Temple and Schur bounds for Fe₄ as a butterfly

All 4 sites are Fe³⁺ (s = 5/2). H = Σ J Sᵢ·Sⱼ over 5 bonds (model values, cm⁻¹):
J = 22 on 2–4
J = 20 on 1–3, 1–4, 2–3
J = 11 on 1–2
Bound E(S), the lowest energy of total spin S, and find the ground state's spin.

Bounds are rounded outwards (lower ones down, upper ones up), and the squared elements w and the terms of Schur's sum are rounded up. Errors and differences come from the printed numbers.

With S(…) summing spins, H is H₀ = 11 S₁·S₂ + 20 S(1,2)·S(3,4) plus V = 2 S₂·S₄. If S(1,2) and S(3,4) have spins a and b, H₀ has Kambe's levels ε = −4.5 a(a+1) − 10 b(b+1) + 10 S(S+1) − 96.25. Also 2 S₂·S₄ ≥ −2×(5/2)×(5/2 + 1) = −17.5.

By Weyl, a sector's nth level is at least its nth ε − 17.5; ρ is this bound for n = 2. Its first Kambe state has ⟨H⟩ = η ≥ E, where each bond of V adds J × projection factors × the dot product of the groups it joins. V's squared elements w to other states follow from 6j symbols, and only nonzero ones are listed. Temple gives E ≥ η − Σw/(ρ − η) if η < ρ. The Schur complement gives E ≥ L if L < ρ and Σ w/(ε − 17.5 − L) ≤ η − L.

S = 0, 6 multiplets: (a, b) = (5, 5) at ε = −531.25, (4, 4) at −386.25, (3, 3) at −270.25, (2, 2) at −183.25, …
  η = −531.25 + 2×(1/2)×(1/2)×(−30) = −546.25, and ρ = −403.75.
  To (4, 4) at −386.25: w = 2²×275/144 < 7.63889
  Temple: E ≥ −546.25 − 7.63889/142.5 ≥ −546.3037.
  Schur: L = −546.3036 works, as 7.63889/142.5536 ≤ 0.0535861 ≤ 0.0536.

S = 1, 15 multiplets: (a, b) = (5, 5) at ε = −511.25, (4, 5) at −466.25, (5, 4) at −411.25, (4, 4) at −366.25, …
  η = −511.25 + 2×(1/2)×(1/2)×(−29) = −525.75, and ρ = −483.75.
  To (4, 5) at −466.25: w = 2²×3/8 = 1.5
  To (5, 4) at −411.25: w = 2²×3/8 = 1.5
  To (4, 4) at −366.25: w = 2²×11/6 < 7.334
  Temple: E ≥ −525.75 − 10.334/42 ≥ −525.9961.
  Schur: L = −525.8527 works, as 1.5/42.1027 + 1.5/97.1027 + 7.334/142.1027 ≤ 0.03563 + 0.01545 + 0.05162 = 0.1027 ≤ 0.1027.

Diagonalization certifies −546.300941 ≤ E(0) ≤ −546.300940. Errors from that upper end, relative to η − E ≈ −546.25 + 546.30094 = 0.05094, with Schur and Ritz keeping the lowest Kambe states exactly:
  Weyl: ≥ −548.75 (4808%)
  Temple: ≥ −546.3037 (5.4%)
  1 state: ≥ −546.3036 (5.2%), ≤ −546.25 (100%)
  2 states: ≥ −546.300942 (<0.01%), ≤ −546.300908 (0.063%)
With the true second level, about −396.411, in place of ρ, Temple's formula would give −546.25 − 7.63889/149.839 ≈ −546.300981, an error of 0.080%.

For other spins Weyl gives E(2) ≥ −488.75 from (5, 5), E(3) ≥ −428.75 from (5, 5), E(4) ≥ −348.75 from (5, 5), and no less for the rest. So S = 0 is lowest, by between −525.8527 + 546.30094 = 20.44824 and −525.75 + 546.300941 = 20.550941 cm⁻¹.